Testing a trial state with one node for a quartic single well

(a) A particle on the line has H = −d²/dx² + V with V = x⁴/2 + x/2 (ħ²/2m = 1). E₀ < E₁ < … are its levels. The state ψ = (1/4 + x)φ with φ = e^(−x²/2) has as many nodes as the eigenfunction of E₁, and mean energy C. Prove or refute the claim E₁ ≤ C.
(b) As in (a), with V = 4x⁴ + x/2, ψ = xφ and φ = e^(−x²).
(c) As in (a), with V = 9x⁴ + x/2, ψ = xφ and φ = e^(−3x²/2).

Bounds are rounded outwards (lower ones down, upper ones up), and C is rounded towards E₁. Gaps and percentages come from the rounded numbers as printed.

(a) The variational principle covers the trial state only if it is orthogonal to the exact lowest state. Here ψ′/φ = −x² − x/4 + 1. Averaging over the normalized φ², x is Gaussian with mean 0 and variance 1/2, so ⟨x⟩ = 0, ⟨x²⟩ = 1/2, ⟨x³⟩ = 0, ⟨x⁴⟩ = 3/4, ⟨x⁵⟩ = 0 and ⟨x⁶⟩ = 15/8. Then
  norm = ⟨x² + x/2 + 1/16⟩ = 1/2 + 1/16 = 9/16
  kinetic = ⟨x⁴ + x³/2 − 31x²/16 − x/2 + 1⟩ = 3/4 − 31/32 + 1 = 25/32
  potential = ⟨x⁶/2 + x⁵/4 + x⁴/32 + x³/2 + x²/4 + x/32⟩ = 15/16 + 3/128 + 1/8 = 139/128
so C = (25/32 + 139/128)/(9/16) = 239/72 > 3.31.

The harmonic potential V₀ = 49x²/36 + 49x/108 has levels eₙ = (7/6)(2n + 1) − 49/1296. Since
  V − V₀ + 1 = x⁴/2 − 49x²/36 + 5x/108 + 1 = (1/2)(x² − 11/8)² + (1/72)(x + 5/3)² + 167/10368 ≥ 0
min–max gives E₁ ≥ 4487/1296 − 1 = 3191/1296.

A second Ritz value is always an upper bound. Take φ = e^(−2(x + 1/6)²/3) and the orthogonal χ = (x + 1/6)φ. Matrix elements are taken as (g, Hh) = ∫(g′h′ + Vgh). Averaging over the normalized φ², x is Gaussian with mean −1/6 and variance 3/8, so ⟨x⟩ = −1/6, ⟨x²⟩ = 29/72, ⟨x³⟩ = −83/432, ⟨x⁴⟩ = 2515/5184, ⟨x⁵⟩ = −11479/31104 and ⟨x⁶⟩ = 362483/373248. Then
  (φ, Hφ) = ⟨x⁴/2 + 16x²/9 + 59x/54 + 4/81⟩ = 2515/10368 + 58/81 − 59/324 + 4/81 = 8563/10368
  (φ, Hχ) = ⟨x⁵/2 + x⁴/12 + 16x³/9 + 25x²/18 − 119x/108 − 52/243⟩ = −11479/62208 + 2515/62208 − 83/243 + 725/1296 + 119/648 − 52/243 = 25/576
  (χ, Hχ) = ⟨x⁶/2 + x⁵/6 + 43x⁴/24 + 91x³/54 − 119x²/54 − 1637x/1944 + 676/729⟩ = 362483/746496 − 11479/186624 + 108145/124416 − 7553/23328 − 3451/3888 + 1637/11664 + 676/729 = 31783/27648
  ‖χ‖² = ⟨x² + x/3 + 1/36⟩ = 29/72 − 1/18 + 1/36 = 3/8
The Ritz values solve (E − 8563/10368)(E − 31783/10368) = 625/124416, so E₀ ≤ 20173/10368 − √((215/192)² + 625/124416) < 0.83 and E₁ ≤ 20173/10368 + √((215/192)² + 625/124416) < 3.07. That is less than C, so the claim is true here.

So 2.46 ≤ E₁ ≤ 3.07, a gap of 27% of the spacing E₁ − E₀ (2.22). Numerically (uncertified) E₁ ≈ 3.009. On the same scale the lower bound misses it by 25%, and the upper by 2.7%.

(b) Here ψ′/φ = 1 − 2x². Averaging over the normalized φ², x is Gaussian with mean 0 and variance 1/4, so ⟨x²⟩ = 1/4, ⟨x³⟩ = 0, ⟨x⁴⟩ = 3/16 and ⟨x⁶⟩ = 15/64. Then
  norm = ⟨x²⟩ = 1/4
  kinetic = ⟨4x⁴ − 4x² + 1⟩ = 3/4 − 1 + 1 = 3/4
  potential = ⟨4x⁶ + x³/2⟩ = 15/16
so C = (3/4 + 15/16)/(1/4) = 27/4 = 6.75.

The harmonic potential V₀ = 49x²/9 + 49x/135 has levels eₙ = (7/3)(2n + 1) − 49/8100. Since
  V − V₀ + 143/72 = 4x⁴ − 49x²/9 + 37x/270 + 143/72 = (x + 5/6)²[4(x − 5/6)² + 37/450] + 13x²/450 ≥ 0
min–max gives E₁ ≥ 56651/8100 − 143/72 = 81127/16200.

Take φ = e^(−4x²/3) and the orthogonal χ = xφ. Averaging over the normalized φ², x is Gaussian with mean 0 and variance 3/16, so ⟨x⟩ = 0, ⟨x²⟩ = 3/16, ⟨x³⟩ = 0, ⟨x⁴⟩ = 27/256, ⟨x⁵⟩ = 0 and ⟨x⁶⟩ = 405/4096. Then
  (φ, Hφ) = ⟨4x⁴ + 64x²/9 + x/2⟩ = 27/64 + 4/3 = 337/192
  (φ, Hχ) = ⟨4x⁵ + 64x³/9 + x²/2 − 8x/3⟩ = 3/32
  (χ, Hχ) = ⟨4x⁶ + 64x⁴/9 + x³/2 − 16x²/3 + 1⟩ = 405/1024 + 3/4 − 1 + 1 = 1173/1024
  ‖χ‖² = ⟨x²⟩ = 3/16
The Ritz values solve (E − 337/192)(E − 391/64) = 3/64, so E₀ ≤ 755/192 − √((209/96)² + 3/64) < 1.745 and E₁ ≤ 755/192 + √((209/96)² + 3/64) < 6.121. That is less than C, so the claim is true here.

So 5.007 ≤ E₁ ≤ 6.121, a gap of 26% of the spacing E₁ − E₀ (4.36). Numerically (uncertified) E₁ ≈ 6.0300. On the same scale the lower bound misses it by 23%, and the upper by 2.1%.

(c) Here ψ′/φ = 1 − 3x². Averaging over the normalized φ², x is Gaussian with mean 0 and variance 1/6, so ⟨x²⟩ = 1/6, ⟨x³⟩ = 0, ⟨x⁴⟩ = 1/12 and ⟨x⁶⟩ = 5/72. Then
  norm = ⟨x²⟩ = 1/6
  kinetic = ⟨9x⁴ − 6x² + 1⟩ = 3/4 − 1 + 1 = 3/4
  potential = ⟨9x⁶ + x³/2⟩ = 5/8
so C = (3/4 + 5/8)/(1/6) = 33/4 = 8.25.

Let ξ = P exp(−∫W dx) have one node. States that vanish at ξ's node form a subspace of codimension one, on which Barta's argument works on each side, so E₁ ≥ inf U with U = Hξ/ξ = V + W′ − W² + (2WP′ − P″)/P. W is chosen to cancel the pole, and primes mean d/dx. Take P = x + 1/40 and W = 13x/4 + 13/160. Then
  2WP′ − P″ = 13x/2 + 13/80 = (13/2)(x + 1/40)
  V + W′ − W² = 9x⁴ − 169x²/16 − 9x/320 + 83031/25600
  U = 9x⁴ − 169x²/16 − 9x/320 + 249431/25600
  U − 13/2 = 9x⁴ − 169x²/16 − 9x/320 + 83031/25600 = 9(x² − 3/5)² + (19/80)(x − 9/152)² + 39/15200 ≥ 0
so E₁ ≥ 13/2 = 6.5.

Take φ = e^(−7x²/4) and the orthogonal χ = xφ. Averaging over the normalized φ², x is Gaussian with mean 0 and variance 1/7, so ⟨x⟩ = 0, ⟨x²⟩ = 1/7, ⟨x³⟩ = 0, ⟨x⁴⟩ = 3/49, ⟨x⁵⟩ = 0 and ⟨x⁶⟩ = 15/343. Then
  (φ, Hφ) = ⟨9x⁴ + 49x²/4 + x/2⟩ = 27/49 + 7/4 = 451/196
  (φ, Hχ) = ⟨9x⁵ + 49x³/4 + x²/2 − 7x/2⟩ = 1/14
  (χ, Hχ) = ⟨9x⁶ + 49x⁴/4 + x³/2 − 7x² + 1⟩ = 135/343 + 3/4 − 1 + 1 = 1569/1372
  ‖χ‖² = ⟨x²⟩ = 1/7
The Ritz values solve (E − 451/196)(E − 1569/196) = 1/28, so E₀ ≤ 505/98 − √((559/196)² + 1/28) < 2.30 and E₁ ≤ 505/98 + √((559/196)² + 1/28) < 8.02. That is less than C, so the claim is true here.

So 6.50 ≤ E₁ ≤ 8.02, a gap of 27% of the spacing E₁ − E₀ (5.70). Numerically (uncertified) E₁ ≈ 7.903. On the same scale the lower bound misses it by 25%, and the upper by 2.1%.